Handy–Bessis bounds for the double well x⁶ − 2x⁴ − 8x²

A particle on the whole line has H = p² + V, with V = x⁶ − 2x⁴ − 8x² and ħ = 2m = 1. V has local minima of −16.9 at x ≈ ±1.56; a local maximum of 0 at x = 0. Bound the lowest level, E₀.

Bounds, including derived ones, are rounded outwards (lower ones down, upper ones up). Widths come from the printed numbers, and keep two significant digits.

The lowest state has no node, so μₜ = ∫xᵗψ dx are the moments of a positive measure. For a test function h, (H − E)h = R with
  R = −h″ + (x⁶ − 2x⁴ − 8x² − E)h.
At E = E₀, ∫Rψ dx = 0. Taking h = xᵗ for even t gives
  μₜ₊₆ − 2μₜ₊₄ − 8μₜ₊₂ − Eμₜ − t(t − 1)μₜ₋₂ = 0
With μ₀ = 1, in terms of E, μ₂ and μ₄,
  μ₆ = E + 8μ₂ + 2μ₄
  μ₈ = 2 + 2E + 16μ₂ + Eμ₂ + 12μ₄
  μ₁₀ = 4 + 12E + 108μ₂ + 2Eμ₂ + 40μ₄ + Eμ₄
  μ₁₂ = 24 + 40E + E² + 344μ₂ + 20Eμ₂ + 206μ₄ + 4Eμ₄
  μ₁₄ = 80 + 234E + 4E² + 2000μ₂ + 72Eμ₂ + E²μ₂ + 844μ₄ + 28Eμ₄

Their Hankel matrix must be positive. For instance,
  μ₂μ₆ − μ₄² = Eμ₂ + 8μ₂² + 2μ₂μ₄ − μ₄² ≥ 0
  μ₄μ₈ − μ₆² = −E² − 16Eμ₂ + 2μ₄ − 2Eμ₄ − 64μ₂² − 16μ₂μ₄ + Eμ₂μ₄ + 8μ₄² ≥ 0
Where that fails, some h has R > 0, which the integral above forbids at E₀. At E = −12,
  h = x¹² − 40x¹⁰ + 600x⁸ − 3500x⁶ + 7400x⁴ − 2160x² + 2040
  h″ = 132x¹⁰ − 3600x⁸ + 33600x⁶ − 105000x⁴ + 88800x² − 4320
  R = x¹⁸ − 42x¹⁶ + 672x¹⁴ − 4368x¹² + 8988x¹⁰ + 21840x⁸ − 128440x⁶ + 207000x⁴ − 131040x² + 28800
R is positive, with minimum 90 at x ≈ ±1.47. As h > 0 too, the local energy E + R/h exceeds E, and E₀ > −12 (Barta).
At E = −8,
  h = x¹⁰ − 15x⁸ + 75x⁶ − 120x⁴ − 20x²
  h″ = 90x⁸ − 840x⁶ + 2250x⁴ − 1440x² − 40
  R = x¹⁶ − 17x¹⁴ + 97x¹² − 142x¹⁰ − 590x⁸ + 2440x⁶ − 3050x⁴ + 1280x² + 40
R is positive, with minimum 40 at x = 0. Here h changes sign at x ≈ ±2.07. Kept only where h < 0, so that hR < 0, the test function is a trial state of energy below E, so E₀ < −8.
The table has the best bounds found as more moments are used, each with an exactly checked h. Diagonalization guides the search for E. The interval's width is relative to the first excitation energy, E₁ − E₀ ≈ 0.0183.

moments up to | largest parity block | E₀ | width | seconds
x⁶ | 2 | ≥ −16.9050 | — | 0.02
x⁸ | 3 | ≥ −16.9050 | — | 0.02
x¹⁰ | 3 | ≥ −16.7230 | — | 0.03
x¹² | 4 | [−13.7020, 0.6100] | 780 | 0.04
x¹⁴ | 4 | [−12.5700, −3.7590] | 480 | 0.03
x¹⁶ | 5 | [−12.5700, −8.9440] | 200 | 0.03
x²⁰ | 6 | [−10.6761, −8.9540] | 94 | 0.03
x²⁴ | 7 | [−10.5406, −10.1494] | 21 | 0.05
x²⁸ | 8 | [−10.3457, −10.2777] | 3.7 | 0.06
x³² | 9 | [−10.3134, −10.2953] | 0.99 | 0.06
x⁴⁰ | 11 | [−10.31009, −10.30930] | 0.043 | 0.09

Any positive factor may multiply both the measure and the test function, which changes the recursion. With moments up to x²⁴, and factors scaled to the diagonalized state's size:

factor | E₀ | width
exp(−0.05x²) | [−10.5554, −10.1742] | 21
exp(−0.1x²) | [−10.5642, −10.2059] | 20
exp(−0.3x²) | [−10.4805, −10.2544] | 12
exp(−0.01x⁴) | [−10.5160, −10.2022] | 17
exp(−0.03x⁴) | [−10.4551, −10.2746] | 9.9
exp(−0.07x⁴) | [−10.3360, −10.2965] | 2.2

With the factor exp(−0.07x⁴),
  R = −h″ + 0.56x³h′ + (0.9216x⁶ − 2x⁴ − 7.16x² − E)h
  0.9216μₜ₊₆ − 2μₜ₊₄ + 0.04(14t − 179)μₜ₊₂ − Eμₜ − t(t − 1)μₜ₋₂ = 0
At E = −10.35,
  h = x¹⁶ − 19x¹⁴ + 130x¹² − 336x¹⁰ + 90x⁸ − 115x⁶ + 2376x⁴ + 3150x² + 613
  h′ = 16x¹⁵ − 266x¹³ + 1560x¹¹ − 3360x⁹ + 720x⁷ − 690x⁵ + 9504x³ + 6300x
  h″ = 240x¹⁴ − 3458x¹² + 17160x¹⁰ − 30240x⁸ + 5040x⁶ − 3450x⁴ + 28512x² + 6300
  R = 0.9216x²² − 19.5104x²⁰ + 159.608x¹⁸ − 572.2276x¹⁶ + 261.094x¹⁴ + 5041.676x¹² − 18459.0784x¹⁰ + 29759.54x⁸ − 23655.2292x⁶ + 7789.6x⁴ − 298.58x² + 44.55
R is positive, with minimum 20 at x ≈ ±1.50. Also h > 0, so E₀ > −10.35.
At E = −10.14,
  h = x¹² − 15x¹⁰ + 73x⁸ − 99x⁶ − 44x⁴ − 203x² − 20
  h′ = 12x¹¹ − 150x⁹ + 584x⁷ − 594x⁵ − 176x³ − 406x
  h″ = 132x¹⁰ − 1350x⁸ + 4088x⁶ − 2970x⁴ − 528x² − 406
  R = 0.9216x¹⁸ − 15.824x¹⁶ + 96.8368x¹⁴ − 203.6984x¹² − 322.2904x¹⁰ + 2367.3352x⁸ − 4487.812x⁶ + 3789.96x⁴ − 1387.22x² + 203.2
R is positive, with minimum 4.3 at x ≈ ±1.25. Here h changes sign at x ≈ ±2.32, so E₀ < −10.14.

moments up to | E₀ with this factor | width | seconds
x⁶ | ≥ −16.0040 | — | 0.02
x⁸ | [−14.2390, 0.3800] | 800 | 0.02
x¹⁰ | [−14.2390, −5.5630] | 470 | 0.02
x¹² | [−13.7980, −6.5150] | 400 | 0.03
x¹⁴ | [−10.9289, −6.5150] | 240 | 0.03
x¹⁶ | [−10.8751, −9.2100] | 91 | 0.03
x²⁰ | [−10.4454, −10.1927] | 14 | 0.04
x²⁴ | [−10.3360, −10.2965] | 2.2 | 0.04
x²⁸ | [−10.3109, −10.3034] | 0.41 | 0.05
x³² | [−10.3108, −10.30963] | 0.064 | 0.06
x⁴⁰ | [−10.309790, −10.309774] | 8.7×10⁻⁴ | 0.1

Let E* be the lowest level for odd states. With test functions x exp(−0.07x⁴) h,
  R = −h″ + (0.56x³ − 2x⁻¹)h′ + (0.9216x⁶ − 2x⁴ − 6.6x² − E)h
  0.9216μₜ₊₆ − 2μₜ₊₄ + 0.04(14t − 165)μₜ₊₂ − Eμₜ − t(t + 1)μₜ₋₂ = 0
  μ₆ = (625E + 4125μ₂ + 1250μ₄)/576
  μ₈ = (1080000 + 390625E + 2578125μ₂ + 180000Eμ₂ + 1767650μ₄)/165888
  μ₁₀ = (675000000 + 489390625E + 4266778125μ₂ + 112500000Eμ₂ + 1595281250μ₄ + 51840000Eμ₄)/47775744
At E = −10.35,
  h = x¹⁴ − 22x¹² + 179x¹⁰ − 610x⁸ + 590x⁶ + 120x⁴ + 2150x² + 1286
  h′ = 14x¹³ − 264x¹¹ + 1790x⁹ − 4880x⁷ + 3540x⁵ + 480x³ + 4300x
  h″ = 182x¹² − 2904x¹⁰ + 16110x⁸ − 34160x⁶ + 17700x⁴ + 1440x² + 4300
  R = 0.9216x²⁰ − 22.2752x¹⁸ + 210.2064x¹⁶ − 912.466x¹⁴ + 1147.044x¹² + 5508.442x¹⁰ − 26173.66x⁸ + 46388.4776x⁶ − 37892x⁴ + 11364.9x² + 410.1
R is positive, with minimum 10 at x ≈ ±1.05. Also h > 0, so E* > −10.35.
At E = −10.1,
  h = x¹² − 12x¹⁰ + 30x⁸ + 98x⁶ − 260x⁴ − 502x² − 290
  h′ = 12x¹¹ − 120x⁹ + 240x⁷ + 588x⁵ − 1040x³ − 1004x
  h″ = 132x¹⁰ − 1080x⁸ + 1680x⁶ + 2940x⁴ − 3120x² − 1004
  R = 0.9216x¹⁸ − 13.0592x¹⁶ + 51.768x¹⁴ + 52.4168x¹² − 776.416x¹⁰ + 1362.8368x⁸ + 700.136x⁶ − 3411.04x⁴ + 2043.8x² + 83
R is positive, with minimum 3.2 at x ≈ ±1.16. Here h changes sign at x ≈ ±2.31, so E* < −10.1.
Moments up to x⁴⁰ put E* in [−10.2915050, −10.291497], and E* − E₀ in [0.018269, 0.018293].